Sums of squares for the fully frustrated transverse-field Ising ladder

Each cell n ∈ ℤ has two spins ½, with Pauli matrices (Xₙ, Yₙ, Zₙ) and (X′ₙ, Y′ₙ, Z′ₙ), and

H = Σₙ [−XₙXₙ₊₁ + X′ₙX′ₙ₊₁ − 0.5 XₙX′ₙ − Zₙ − Z′ₙ].

Bound the ground-state energy per cell, e, by writing H as a constant plus squares.

Bounds are rounded outwards (lower ones down, upper ones up), but values after ≈ are rounded to the nearest. Gaps come from the printed numbers, unless stated otherwise.

Term by term, e ≥ −4.5. Anticommuting terms do better: (−X₁X₂ − Z₁)² = 2 and (X′₁X′₂ − Z′₁)² = 2, which leaves −0.5X₁X′₁, so e ≥ −√2 − √2 − 0.5 ≥ −3.329.

A square A†A has a nonnegative mean, and a Pauli string's lies in [−1, 1]. Write ≃ for equality once summed over translates.
A = 6 − 4Z₁ − X₁X′₁ − 4X₁X₂ has A†A = 69 − 48Z₁ − 12X₁X′₁ + 8X′₁X₂ − 48X₁X₂.
B = 6 − 4Z′₂ − X₂X′₂ + 4X′₁X′₂ has B†B = 69 − 48Z′₂ − 8X′₁X₂ − 12X₂X′₂ + 48X′₁X′₂ ≃ 69 − 48Z′₁ − 12X₁X′₁ − 8X′₁X₂ + 48X′₁X′₂.
The summand of H is then ≃ (1/48) A†A + (1/48) B†B − 23/8, so e ≥ −23/8 ≈ −2.8750.

A better choice:
C = 2 − 7X′₁X₂ − 10X₂X′₂ − 7iX₂Y′₂ has C†C = 202 − 140Z′₂ − 28X′₁X₂ − 40X₂X′₂ + 140X′₁X′₂ ≃ 202 − 140Z′₁ − 40X₁X′₁ − 28X′₁X₂ + 140X′₁X′₂.
D = 9 − 6Z₂ − 2X₂X′₂ + 3Y₁Y₂ − 6X₂X₃ has D†D = 166 − 108Z₂ − 36X₂X′₂ + 24X′₂X₃ + 54Y₁Y₂ − 108X₂X₃ ≃ 166 − 108Z₁ − 36X₁X′₁ + 24X′₁X₂ − 108X₁X₂ + 54Y₁Y₂.
E = 6 − 3Z₂ + X′₁X₂ − 6X₁X₂ − 3iY₁X₂ has E†E = 91 − 36Z₁ − 36Z₂ − 12X₁X′₁ + 12X′₁X₂ − 72X₁X₂ − 18Y₁Y₂ ≃ 91 − 72Z₁ − 12X₁X′₁ + 12X′₁X₂ − 72X₁X₂ − 18Y₁Y₂.
The summand of H is then ≃ 0.00714 C†C + 0.00309 D†D + 0.0093 E†E − 2.80152 + 0.00332 Z₁ − 0.0004 Z′₁ + 0.00844 X₁X′₁ + 0.01416 X′₁X₂ + 0.00332 X₁X₂ + 0.00054 Y₁Y₂ + 0.0004 X′₁X′₂, so e ≥ −2.8321, after subtracting the sizes of the leftover strings.

Matrix-product states of bond dimension χ give e ≤ −2.546 (χ = 2), −2.571 (χ = 4), −2.573 (χ = 8) and −2.574 (χ = 16 to 32). From its unrounded means, the best has ⟨C†C⟩ = 21.2, ⟨D†D⟩ = 13.2 and ⟨E†E⟩ = 3.2. With their weights these contribute 0.151 + 0.041 + 0.030 = 0.222 to its excess of about 0.258 over −2.8321, and the leftover strings the rest. The best product state found has −2.5188, which puts the correlation energy at about 0.0552. Gaps to −2.574 below are fractions of that.

A semidefinite program finds the best squares built from all strings, of limited length, in a window of sites (ordered 1, 1′, 2, …), with leftover terms of H bounded by their size:

most factors | most sites spanned | window | strings | e ≥ | gap | time
1 | 1 | 4 | 13 | −2.873 | 542% | 0.01 s
1 | 1 | 12 | 37 | −2.686 | 203% | 0.02 s
2 | 2 | 4 | 40 | −2.851 | 502% | 0.02 s
2 | 2 | 10 | 112 | −2.680 | 192% | 0.2 s
2 | 3 | 6 | 100 | −2.691 | 212% | 0.1 s
3 | 3 | 4 | 112 | −2.851 | 502% | 0.05 s
3 | 3 | 6 | 208 | −2.690 | 210% | 0.9 s
2 | 3 | 10 | 184 | −2.621 | 85% | 1 s
3 | 4 | 6 | 397 | −2.690 | 210% | 4 s

So −2.621 ≤ e ≤ −2.574. The lower bound comes from the row (2, 3, 10), by a separate certificate that is not printed. The row (2, 2, 10) falls from −2.680 to −2.716 when the squares may not use Xₙ anywhere, −2.716 without X′ₙ, −2.711 without Y′ₙ and −2.711 without Yₙ. Dropping XₙZ′ₙ, ZₙX′ₙ, Z′ₙXₙ₊₁ or X′ₙZₙ₊₁ alone widens its unrounded gap by under 1%. Other strings, which it uses no more than these, were not tested.

uncertified mean | best row's optimum | trial state
XₙXₙ₊₁ | 0.625 | 0.590
X′ₙX′ₙ₊₁ | −0.625 | −0.590
XₙX′ₙ | 0.118 | 0.115
Zₙ | 0.656 | 0.668
Z′ₙ | 0.656 | 0.668
X′ₙXₙ₊₁ | 0.000 | 0.000
YₙYₙ₊₁ | −0.250 | −0.235